Order of two Bloch levels at Γ in a simple cubic lattice with space group P23

A particle in the infinite continuum has H = −∇² + V, with

V = 0.3 C₁ − 0.8 C₂
C₁ = cos(2x + z) + cos(2x − z) + cyclic
C₂ = sin 2x sin y sin z + cyclic

Lengths are in units of a/2π and energies of (2πħ/a)²/2m, for a cube of side a. Reciprocal vectors G = (h, j, l) have integer entries, and |G|² = h² + j² + l².

At Bloch vector k = (0, 0, 0), sector A is even under (x, y, z) → (−x, −y, z) and (−y, z, −x). Sector B is odd under (−x, −y, z) and (−x, y, −z). Bound their lowest levels, E_A and E_B, and Δ = E_B − E_A. “+ cyclic” adds the two images, under x → y → z → x, of all the terms before it in its sum.

Bounds and percentage ranges are rounded outwards (lower limits down, upper ones up). Percentages and bounds on Δ come from the printed numbers.

Term by term V ≥ −(0.3×6 + 0.8×3) = −4.2, and subdividing the cell proves V ≥ v = −2.03.

Sector A has symmetrized waves of kinetic energy 0, 1, 2, …, of which 13 are needed.

function | kinetic energy t | mean square
f₁ = 1 | 0 | 1
f₂ = sin x sin y sin z | 3 | 1/8
f₃ = cos 2x + cos 2y + cos 2z | 4 | 3/2
f₄ = cos(2x + z) + cos(2x − z) + cyclic | 5 | 3
f₅ = cos 2x cos y cos z + cyclic | 6 | 3/8
f₆ = sin 2x sin y sin z + cyclic | 6 | 3/8
f₇ = sin 2x sin 2y sin z + cyclic | 9 | 3/8
f₈ = cos 3x cos 2y cos z + cyclic | 14 | 3/8
f₉ = cos 4x + cos 4y + cos 4z | 16 | 3/2
f₁₀ = sin 3x sin 2y sin 2z + cyclic | 17 | 3/8
f₁₁ = sin 3x sin 3y sin z + cyclic | 19 | 3/8
f₁₂ = cos(4x + 2z) + cos(4x − 2z) + cyclic | 20 | 3
f₁₃ = sin 4x sin y sin 2z + cyclic | 21 | 3/8

C₁f₁ = f₄
C₂f₁ = f₆
Vf₁ = 0.3 f₄ − 0.8 f₆
C₁f₄ = 3 f₁ + f₃ + 4 f₅ + 4 f₈ + f₉ + (1/2) f₁₂
C₂f₄ = −(3/2) f₂ − (1/2) f₇ + (1/2) f₁₀ + (1/2) f₁₁ + (1/2) f₁₃
Vf₄ = 0.9 f₁ + 1.2 f₂ + 0.3 f₃ + 1.2 f₅ + 0.4 f₇ + 1.2 f₈ + 0.3 f₉ − 0.4 f₁₀ − 0.4 f₁₁ + 0.15 f₁₂ − 0.4 f₁₃

So f₁ has energy θ = 0, and squared couplings (after normalization) w₄ = 0.3²×3 = 0.27 and w₆ = 0.8²×(3/8) = 0.24. Orthogonal to f₁ and f₄, H ≥ t + v ≥ 1 − 2.03 = −1.03. So E = −1.04 is a lower bound if the Schur complement of H − E on f₁ and f₄ is nonnegative. Each other function lowers that by at most the product of its couplings over t + v − E, which leaves [[a, b], [b, c]], with
a = 1.04 − 0.24/5.01 ≥ 0.992
c = 18.12 − 0.18/2.01 − 0.135/3.01 − 0.54/5.01 − 0.06/8.01 − 0.54/13.01 − 0.135/15.01 − 0.06/16.01 − 0.06/18.01 − 0.0675/19.01 − 0.06/20.01 ≥ 17.806
b = 0.9
As a > 0 and ac ≥ b², E_A ≥ −1.04. From above, f₁ + u f₄ has energy (1.8 u + 15 u²)/(1 + 3 u²), and u = −0.059 gives E_A ≤ −0.05.

Sector B starts at t = 1, 2, 2, …, of which 25 are needed.

function | t | mean square
g₁ = sin x | 1 | 1/2
g₂ = sin x cos z | 2 | 1/4
g₃ = sin y sin z | 2 | 1/4
g₄ = cos x sin y sin z | 3 | 1/8
g₅ = sin x cos y cos z | 3 | 1/8
g₆ = sin x cos 2z | 5 | 1/4
g₇ = sin 2y sin z | 5 | 1/4
g₈ = sin y sin 2z | 5 | 1/4
g₉ = cos 2x sin y sin z | 6 | 1/8
g₁₀ = cos x sin y sin 2z | 6 | 1/8
g₁₁ = sin x cos y cos 2z | 6 | 1/8
g₁₂ = sin 2x cos 2y | 8 | 1/4
g₁₃ = sin 2y sin 2z | 8 | 1/4
g₁₄ = sin 3x | 9 | 1/2
g₁₅ = cos 2x sin 2y sin z | 9 | 1/8
g₁₆ = sin 2x cos 2y cos z | 9 | 1/8
g₁₇ = cos 2x sin y sin 2z | 9 | 1/8
g₁₈ = sin 3x cos z | 10 | 1/4
g₁₉ = sin y sin 3z | 10 | 1/4
g₂₀ = cos 3x sin y sin z | 11 | 1/8
g₂₁ = sin x cos y cos 3z | 11 | 1/8
g₂₂ = cos 2x sin 2y sin 2z | 12 | 1/8
g₂₃ = sin 3x cos 2z | 13 | 1/4
g₂₄ = cos 3x sin y sin 2z | 14 | 1/8
g₂₅ = cos 2x sin y sin 3z | 14 | 1/8

C₁g₁ = −g₂ + 2 g₁₁ + g₁₂ + g₁₈
C₂g₁ = (1/2) g₄ + (1/2) g₇ + (1/2) g₈ − (1/2) g₁₅ − (1/2) g₁₇ − (1/2) g₂₀
Vg₁ = −0.3 g₂ − 0.4 g₄ − 0.4 g₇ − 0.4 g₈ + 0.6 g₁₁ + 0.3 g₁₂ + 0.4 g₁₅ + 0.4 g₁₇ + 0.3 g₁₈ + 0.4 g₂₀
C₁g₂ = −(1/2) g₁ + g₅ − (1/2) g₆ + (1/2) g₁₄ + g₁₆ + g₂₁ + (1/2) g₂₃
C₂g₂ = (1/4) g₃ − (1/4) g₉ + (1/4) g₁₀ + (1/4) g₁₃ + (1/4) g₁₉ − (1/4) g₂₂ − (1/4) g₂₄ − (1/4) g₂₅
Vg₂ = −0.15 g₁ − 0.2 g₃ + 0.3 g₅ − 0.15 g₆ + 0.2 g₉ − 0.2 g₁₀ − 0.2 g₁₃ + 0.15 g₁₄ + 0.3 g₁₆ − 0.2 g₁₉ + 0.3 g₂₁ + 0.2 g₂₂ + 0.15 g₂₃ + 0.2 g₂₄ + 0.2 g₂₅

Here θ = 1, and w₂ = 0.3²/2 = 0.045, w₄ = 0.4²/4 = 0.04, w₇ = 0.4²/2 = 0.08, w₈ = 0.4²/2 = 0.08, w₁₁ = 0.6²/4 = 0.09, w₁₂ = 0.3²/2 = 0.045, w₁₅ = 0.4²/4 = 0.04, w₁₇ = 0.4²/4 = 0.04, w₁₈ = 0.3²/2 = 0.045 and w₂₀ = 0.4²/4 = 0.04. Keeping g₁ and g₂, with E = −0.06 below 2 − 2.03:
a = 1.06 − 0.04/1.03 − 0.16/3.03 − 0.09/4.03 − 0.045/6.03 − 0.08/7.03 − 0.045/8.03 − 0.04/9.03 ≥ 0.917
c = 1.03 − 0.02/0.03 − 0.0225/1.03 − 0.01125/3.03 − 0.02/4.03 − 0.02/6.03 − 0.045/7.03 − 0.02/8.03 − 0.0225/9.03 − 0.01/10.03 − 0.01125/11.03 − 0.02/12.03 ≥ 0.314
b = −0.15
As a > 0 and ac ≥ b², E_B ≥ −0.06. From above, g₁ + u g₂ has energy (1 − 0.3 u + u²)/(1 + 0.5 u²), and u = 0.29 gives E_B ≤ 0.96.

So far −0.01 ≤ Δ ≤ 2, which leaves the order open. Now let P project on a sector's n functions of least kinetic energy, listed above or not. Ritz's upper bound ignores the rest. Schur's lower bound keeps the couplings to them, but lowers V to −2.03 among them. Aronszajn's lowers W = V + 2.03 ≥ 0 to WP(PWP)⁻¹PW, and also bounds the second level, which Temple's inequality needs.

sector | n | Ritz (upper) | Schur | Aronszajn | Temple | (upper − best lower)/splitting | time
A | 1 | 0.00 | −1.04 | −1.04 | no bound | 110% | 4 ms
A | 3 | 0.00 | −0.15 | −0.14 | −0.87 | 15% | 4 ms
A | 8 | −0.053 | −0.115 | −0.111 | −0.339 | 6.1% | 4 ms
A | 18 | −0.09372 | −0.09429 | −0.09427 | −0.10235 | 0.058% | 6 ms
A | 42 | −0.094198 | −0.094216 | −0.094216 | −0.094590 | 0.0019% | 10 ms
B | 1 | 1.00 | −0.08 | −0.06 | no bound | 112% | 4 ms
B | 4 | 0.96 | 0.65 | 0.69 | no bound | 29% | 5 ms
B | 13 | 0.896 | 0.829 | 0.832 | 0.449 | 6.8% | 7 ms
B | 29 | 0.860 | 0.846 | 0.846 | 0.724 | 1.5% | 11 ms
B | 74 | 0.84930 | 0.84906 | 0.84907 | 0.84427 | 0.024% | 24 ms
B | 170 | 0.8490920 | 0.8490892 | 0.8490892 | 0.8489930 | 0.00030% | 83 ms

Hence 0.9432872 ≤ Δ ≤ 0.9433080, and A is lower. Among all the levels at this k (uncertified), E_A is band 1 and E_B is shared by bands 3 to 5.

First-order perturbation theory gives Δ = 1. Second order gives 0 − 0.27/5 − 0.24/6 ≈ −0.09400 for A, which is provably too high, by 0.020% to 0.023% of |Δ|. For B it gives 1 − 0.045/1 − 0.04/2 − 0.16/4 − 0.09/5 − 0.045/7 − 0.08/8 − 0.045/9 − 0.04/10 ≈ 0.85157, which is provably too high, by about 0.26% of |Δ|.

Against E_A ≈ −0.0942, at n = 8 the Ritz value, −0.0537, is 0.0405 too high and the Schur bound, −0.1142, is 0.0200 too low. The omitted part of the state has mean kinetic energy 6.1 and mean potential −0.1 (uncertified), where the bound assumes −2.03. Giving every omitted function the least of their kinetic energies, 6, makes the Schur bound −0.1148, which changes its error by under 5%. Using the floor −4.2 instead makes the Schur bound −0.1814, which multiplies its error by 4.4.